Random pinning in a harmonic honeycomb bilayer: the zero-point energy

Atoms of mass 1 on the infinite honeycomb bilayer (one layer directly above the other) have one displacement x each. A site has 3 in-plane bonds and 1 interlayer bond. A bond costs ½K(x_i − x_j)², with K = 2 (in-plane) and 1 (interlayer), and each site has a tether 2x². Independently, with probability 2/3, each tether has its stiffness multiplied by 4.
Bound the quantum ground-state energy per atom, e, with ħ = 1.

Bounds and ranges, including those in percent, are rounded outwards (lower ends down, upper ends up). Gaps and other percentages come from the printed bounds.

Let ξ = 1 or 4 be the factor on a tether's stiffness, so that ξ_k = ⟨ξᵏ⟩ = 3, 11, 43, 171. With D the force-constant matrix in mass-weighted coordinates, e = ½ tr √D per atom. This is 1.634424 to 1.634425 if every ξ = 1, and 2.390441 to 2.390442 if every ξ = 4. It is jointly concave in the ξ's and, as a trace norm, jointly convex in their square roots. By Jensen's inequality, the uniform crystal with ξ = 3 gives e ≤ 2.1695, and that with ξ = 25/9 = ⟨√ξ⟩² gives e ≥ 2.1170. Raising one ξ lowers D^(−1/2), and with it the slope of e in any other, so e is also concave in the probability. Two pure domains thus give e ≥ 1/3 × 1.634424 + 2/3 × 2.390441 ≥ 2.1384.

At most μ₀ = 1 mode per atom can have ω > 0. The moments μ_k = tr Dᵏ per atom are sums over closed walks on the atoms. Staying has the weight (7 + 4ξ)/m, and stepping along a bond −K/m. Using one tether j times brings a factor ξ_j:
μ₁ = 7 + 4ξ₁ = 19
μ₂ = 62 + 56ξ₁ + 16ξ₂ = 406
μ₃ = 616 + 744ξ₁ + 336ξ₂ + 64ξ₃ = 9296
μ₄ = 6536 + 9856ξ₁ + 5536ξ₂ + 416ξ₁² + 1792ξ₃ + 256ξ₄ = 221576

Now 2e sums ω over the modes, and μ_k sums ω²ᵏ. By Hölder's inequality, e ≤ ½√(μ₀μ₁) ≤ 2.1795 and e ≥ ½√(μ₁³/μ₂) ≥ 2.0551. Polynomials that are nonnegative for ω ≥ 0 and have no odd power beyond ω, summed over the modes, do better:
(ω − 3)²(ω − 5)²(ω² + 16ω + 79) = ω⁶ − 83ω⁴ + 3811ω² − 15360ω + 17775 ≥ 0, so 30720e ≤ 17775μ₀ + 3811μ₁ − 83μ₂ + μ₃, or e ≤ 2.1414.
ω(ω − 4)²(ω − 5)²(101ω³ + 1818ω² + 11821ω + 29160) = 101ω⁸ − 8682ω⁶ + 291381ω⁴ − 5769200ω² + 11664000ω ≥ 0, so 23328000e ≥ 5769200μ₁ − 291381μ₂ + 8682μ₃ − 101μ₄, or e ≥ 2.1280.

Such polynomials with n double roots need the moments up to μ_2n, and the best roots are Gauss nodes. The moments are exact, from an expansion in the fluctuations of ξ with the listed number of terms.
n | μ_2n/μ_(2n−1) | terms | e ≥ | e ≤ | gap/upper bound | seconds from n − 1 to n
2 | 23.8 | 23 | 2.1319 | 2.1409 | 0.42% | 0.002
3 | 24.9 | 76 | 2.13898 | 2.13977 | 0.037% | 0.003
4 | 25.5 | 236 | 2.139576 | 2.139687 | 0.0052% | 0.004
5 | 25.9 | 713 | 2.139667 | 2.139680 | 0.00061% | 0.006
6 | 26.3 | 2111 | 2.139677 | 2.139679 | 0.000093% | 0.01
In all, 2.139677 ≤ e ≤ 2.139679.

The random mixture lies 0.058% to 0.059% above two pure domains. At other probabilities, with n = 12:
probability | μ₁ | μ₂ | e ≥ | e ≤ | excess over domains
0.1 | 12.2 | 174.8 | 1.710550 | 1.710551 | 0.030% to 0.031%
0.25 | 14 | 236 | 1.824508 | 1.824509 | 0.059% to 0.060%
0.5 | 17 | 338 | 2.013847 | 2.013848 | 0.070% to 0.071%
0.75 | 20 | 440 | 2.202480 | 2.202481 | 0.047% to 0.048%
0.9 | 21.8 | 501.2 | 2.315335 | 2.315336 | 0.021% to 0.022%